⁷⁷Sr in the p3/2–f5/2–p1/2 shell model with a Gaussian force, spin 9/2

⁷⁷Sr is modelled as ten protons and eleven neutrons outside an inert ⁵⁶Ni core, in the finite basis of the orbits 1p3/2, 0f5/2 and 1p1/2 at ε = 0, 0.8 and 1.1 MeV. They interact only through the force v exp(−r₁₂²/(0.8 b)²), for oscillator orbitals of length b, with v = −40, −40, 0 and 0 MeV in triplet-even, singlet-even, triplet-odd and singlet-odd states. Bound E, the lowest of the 15 levels with spin I = 9/2.

Bounds are rounded outwards (lower ones down, upper ones up). Gaps come from the printed numbers, and each set of other percentages is rounded to sum to 100%, counting any unlisted rest.

Diagonal elements of the interaction V, in MeV:
p3/2–p3/2, J = 0…3: −1.57, −0.97, −0.46, −1.38
p3/2–f5/2, J = 1…4: −1.70, −0.80, −0.52, −0.80 (T = 0) and 0, −0.16, −0.06, −0.63 (T = 1)
p3/2–p1/2, J = 1, 2: −1.65, −1.38 (T = 0) and 0, −0.92 (T = 1)
f5/2–f5/2, J = 0…5: −1.43, −0.97, −0.47, −0.65, −0.20, −1.35
f5/2–p1/2, J = 2, 3: −0.49, −1.12 (T = 0) and −0.57, −0.05 (T = 1)
p1/2–p1/2, J = 0, 1: −0.78, −1.11
Between J = 0 pairs in p3/2, f5/2, p1/2, V ≈ [−1.57, −0.59, −1.11; −0.59, −1.43, −0.42; −1.11, −0.42, −0.78].

Average over all determinants of protons (p3/2)⁴ (f5/2)⁶, neutrons (p3/2)⁴ (f5/2)⁶ (p1/2)¹. Pair counts times means of the unrounded V, isospin 0 then 1, are 10·(−1.2597) + 18·(−0.6453) for p3/2–p3/2, 24·(−0.8329) + 72·(−0.2884) for p3/2–f5/2, 2·(−1.4825) + 6·(−0.5760) for p3/2–p1/2, 21·(−1.0633) + 45·(−0.3750) for f5/2–f5/2 and 3·(−0.8572) + 9·(−0.2641) for f5/2–p1/2. With Σε = 10.7, this centroid, taken without regard to spin, is −104.84.

H is the sum over 210 pairs of V + (ε₁ + ε₂)/20, whose lowest eigenvalues, with their (J, T), are at least −2.703 (0, 1), −2.466 (1, 0), −2.173 (1, 0), −1.597 (2, 0) and −1.596 (3, 0). So E ≥ 210·(−2.703) ≥ −567.63. By Sasaki's bound one pair state holds at most (21 − 1)/2 = 10 pairs, so filling the multiplets gives E ≥ 30·(−2.703) + 30·(−2.466) + 30·(−2.173) + 50·(−1.597) + 70·(−1.596) ≥ −411.83.

Minimizing ⟨H⟩ over two-body density matrices that obey necessary conditions gives a lower bound. Coupled to good angular momentum, the matrix has 63 entries, with ⟨I²⟩ = 99/4 (which fixes the spin only on average) and ⟨T²⟩ ≥ 3/4. D, Q and G require ⟨O†O⟩ ≥ 0 for O = aa, a†a† and a†a, and T1 and T2 require ⟨O†O + OO†⟩ ≥ 0 for a†a†a† and a†a†a, in blocks labelled by the rank and isospin of O. Where a row's optimum clearly violates a block not yet imposed, one is named.
conditions | blocks, largest size | E ≥ | gap | violated eigenvalue | time
D | 10, 5 | −457.48 | 5171% | G(1, 0): −31 | 30 ms
DQ | 20, 5 | −113.14 | 24% | G(1, 0): −0.020 | 50 ms
DG | 22, 8 | −114.98 | 52% | Q(2, 0): −0.12 | 70 ms
DQG | 32, 8 | −112.96 | 21% | T2(5/2, 1/2): −0.091 | 0.1 s
+T1 | 45, 22 | −112.96 | 21% | T2(5/2, 1/2): −0.091 | 0.2 s
+T2 | 60, 66 | −112.64 | 17% | – | 1 s
From above, diagonalization (23 states, 30 ms) gives −111.53. So −112.64 ≤ E ≤ −111.53 MeV, with the lower bound from the +T2 row, whose own certificate isn't printed. Gaps to that upper bound are shares of 6.69 MeV, the trial state's gain below the centroid.

In the trial state, the DQG certificate's squares make up its gap of 1.43 MeV (Q 84%, G 16%). Of its 12 G blocks, these matter most. Listed, from unrounded values, are the lowest eigenvalue at the DQ optimum, the MeV lost if the block is dropped, its squares' value in the trial state, and the main transitions in its leading square.
block | eigenvalue | loss | value | transitions
(1, 0) | −0.02 | 0.036 | 0.16 | 80% f5/2→p3/2, 15% p3/2→p3/2, 4% p1/2→p1/2
(2, 0) | −0.01 | 0.0080 | 0.07 | 59% p1/2→p3/2, 40% p3/2→p1/2

The orbits' occupations (uncertified), and the number of pairs in the fullest J = 0 isotriplet:
optimum | p3/2 | f5/2 | p1/2 | pairs
DQ | 7.92 | 9.16 | 3.92 | 3.33
DQG | 7.97 | 9.06 | 3.97 | 3.09
+T1 | 7.97 | 9.06 | 3.97 | 3.09
+T2 | 7.96 | 9.07 | 3.97 | 3.04
diagonalization | 7.98 | 9.08 | 3.93 | 2.99

The lowest level of each of these spins, with the same H, has these two lower bounds and upper bound:
I | DQG | +T2 | E ≤
1/2 | −113.19 | −113.12 | −111.41
3/2 | −113.27 | −113.18 | −111.17
5/2 | −113.34 | −113.20 | −112.71
7/2 | −113.37 | −112.99 | −111.50
9/2 | −112.96 | −112.64 | −111.53
11/2 | −112.25 | −112.17 | −110.85
13/2 | −111.36 | −111.36 | −111.35
These figures can't order I = 1/2, 3/2 or 7/2 against I = 5/2. Above the I = 5/2 level, I = 9/2 lies at 0.07 to 1.67, I = 13/2 lies at 1.35 to 1.85 and I = 11/2 lies at 0.54 to 2.35 MeV. A mixture of the I = 5/2 and 13/2 trial states has the same ⟨I²⟩ as I = 9/2 and an energy of at most −112.16, so no further positivity condition could lift that spin's bound above that energy.